Cutting a C₂₁H₁₃ radical with one pentagon, three hexagons and one heptagon into fragments: lower bounds in the Hubbard model

The molecule is C₂₁H₁₃, with the SMILES [CH]1C=C2C=Cc3ccccc3-c3cc4ccccc4c1c32. Its 21 carbons, numbered in that order, have one π orbital each, and the 25 bonds are 1–2–…–21, 1–20, 3–21, 6–11, 12–21 and 14–19. The Hamiltonian is H = −t Σ hᵢⱼ + U Σ nᵢ↑nᵢ↓, where hᵢⱼ = Σσ (c†ᵢσ cⱼσ + h.c.) hops along a bond. Here t = 1 and U = 2, so energies are in units of t.

We bound E₀, the lowest energy of this finite lattice model with 21 π electrons, using interacting pieces of at most seven atoms.

Bounds are rounded outwards (lower ones down, upper ones up), unless marked “about”. Gaps and percentages come from the printed numbers.

From above, the best determinant found gives −18.707 and a matrix-product state of bond dimension 300 gives E₀ ≤ −19.975, with a hopping energy of −27.8. For a lower bound, put xᵢ = nᵢ − 1 and qᵢ = xᵢ²/2. Since Σxᵢ = 0, the on-site terms equal 2Σqᵢ, and any multiple μΣxᵢ can be subtracted. If H is cut into pieces, E₀ is at least the sum of their lowest eigenvalues, each taken over all electron numbers N and spins S (Anderson's bound).

Start with the bonds. Each term is shared equally among those of the 25 pieces that contain it. Here μ = 0. Like pieces share a row.

piece | how many | N, S | energy ≥
−h₁₂ + q₁ + q₂ | 8 | 2, 0 | −1.5616
−h₁,₂₀ + q₁ + (2/3)q₂₀ | 10 | 2, 0 | −1.6263
−h₃,₂₁ + (2/3)(q₃ + q₂₁) | 7 | 2, 0 | −1.6943

So E₀ ≥ −8×1.5616 − 10×1.6263 − 7×1.6943 = −40.6159.

The next table tunes the shares, then adds a free-electron piece that spans the whole graph (its minimum is −Σ|one-electron levels|), and then lets overlapping pieces trade terms Sᵢ·Sⱼ, xᵢxⱼ and longer hops that cancel in the sum. Each entry has its own tuned μ.

pieces | how many | atoms in each | equal | tuned | free piece | trades | gap/hopping energy | seconds
bonds | 25 | 2 | −40.62 | −40.60 | −26.68 | −26.68 | 24% | 6.8
stars (an atom and its neighbours) | 21 | 3–4 | −25.11 | −23.22 | −22.92 | −22.83 | 10% | 9.5
connected triples | 37 | 3 | −27.83 | −26.41 | −23.83 | −23.71 | 13% | 21
pentagons, hexagons and heptagons | 5 | 5–7 | −24.02 | −23.76 | −22.35 | −22.14 | 7.8% | 68
connected sets of four | 64 | 4 | −28.18 | −23.03 | −22.69 | −21.81 | 6.6% | 200
bonds with all their neighbours | 25 | 4–6 | −25.24 | −22.84 | −22.49 | −21.05 | 3.9% | 130

For the bonds with all their neighbours, the three steps remove 46%, 7% and 27% of the equal shares' gap. The connected sets of four end above the pentagons, hexagons and heptagons, although the latter have up to seven atoms. Without the free piece, the tuned bonds do worse than simply dropping U, which gives about −29.13.

Here is a whole certificate on the pentagons, hexagons and heptagons, with the shares from the column “free piece” rounded. Here μ = −0.1. A piece's slack is its mean in the trial state less its bound.

piece | copies | N, S | energy ≥ | slack
−0.8h₁₂ − 0.6h₁,₂₀ − 0.65h₂₃ − 0.4(h₃,₂₁ + h₂₀,₂₁) + 2(q₁ + q₂) + q₃ + 1.65q₂₀ + 0.9q₂₁ + 0.05(x₁ + x₃ + x₂₁) + 0.1x₂₀ | 1 | 6, 0 | −1.981 | 0.309
−0.6h₃₄ − 0.25(h₃,₂₁ + h₁₁,₁₂ + h₁₂,₂₁) − 0.8h₄₅ − 0.5h₅₆ − 0.3h₆,₁₁ + q₃ + 2(q₄ + q₅) + 1.15q₆ + 0.75q₁₁ + 0.9q₁₂ + 0.55q₂₁ + 0.15x₄ + 0.1x₅ | 1 | 7, 1/2 | −2.097 | 0.490
−0.5h₆₇ − 0.1h₆,₁₁ − 0.9h₇₈ − 0.95h₈₉ − 0.85h₉,₁₀ − 0.55h₁₀,₁₁ + 0.85q₆ + 2(q₇ + q₈ + q₉ + q₁₀) + 1.25q₁₁ + 0.1(x₆ + x₇ + x₈ + x₉ + x₁₀ + x₁₁) | 1 | 6, 0 | −3.122 | 0.250
−0.45(h₁₂,₁₃ + h₁₃,₁₄) − 0.2(h₁₂,₂₁ + h₁₄,₁₉) − 0.15h₁₉,₂₀ − 0.1h₂₀,₂₁ + 1.1q₁₂ + 2q₁₃ + 0.95q₁₄ + 0.75q₁₉ + 0.35q₂₀ + 0.55q₂₁ + 0.05(x₁₂ + x₁₃) − 0.05x₂₀ | 1 | 6, 0 | −1.023 | 0.414
−0.55h₁₄,₁₅ − 0.15h₁₄,₁₉ − 0.95(h₁₅,₁₆ + h₁₆,₁₇) − 0.85h₁₇,₁₈ − 0.45h₁₈,₁₉ + 1.05q₁₄ + 2(q₁₅ + q₁₆ + q₁₇ + q₁₈) + 1.25q₁₉ + 0.05(x₁₄ + x₁₅ + x₁₆ + x₁₈) + 0.1(x₁₇ + x₁₉) | 1 | 6, 0 | −3.140 | 0.284
−0.2(h₁₂ + h₄₅) − 0.4(h₁,₂₀ + h₃₄) − 0.35(h₂₃ + h₃,₂₁) − 0.5(h₅₆ + h₆₇ + h₂₀,₂₁) − 0.6h₆,₁₁ − 0.1h₇₈ − 0.05(h₈₉ + h₁₅,₁₆ + h₁₆,₁₇) − 0.15(h₉,₁₀ + h₁₇,₁₈) − 0.45(h₁₀,₁₁ + h₁₄,₁₅) − 0.75h₁₁,₁₂ − 0.55(h₁₂,₁₃ + h₁₂,₂₁ + h₁₃,₁₄ + h₁₈,₁₉) − 0.65h₁₄,₁₉ − 0.85h₁₉,₂₀ + 0.05(x₁ + x₃ + x₁₂ + x₁₃ + x₁₄ + x₁₅ + x₁₆ + x₁₈ + x₂₀ + x₂₁) + 0.1x₂ − 0.05x₄ | 1 | free | −11.032 | 0.671

So E₀ ≥ −1.981 − 2.097 − 3.122 − 1.023 − 3.140 − 11.032 = −22.395. The slacks add up to 2.418, which is this certificate's gap up to rounding, and 28% of that lies in the free piece. The best entry in the table of all the cuts gives −21.05 ≤ E₀ ≤ −19.975.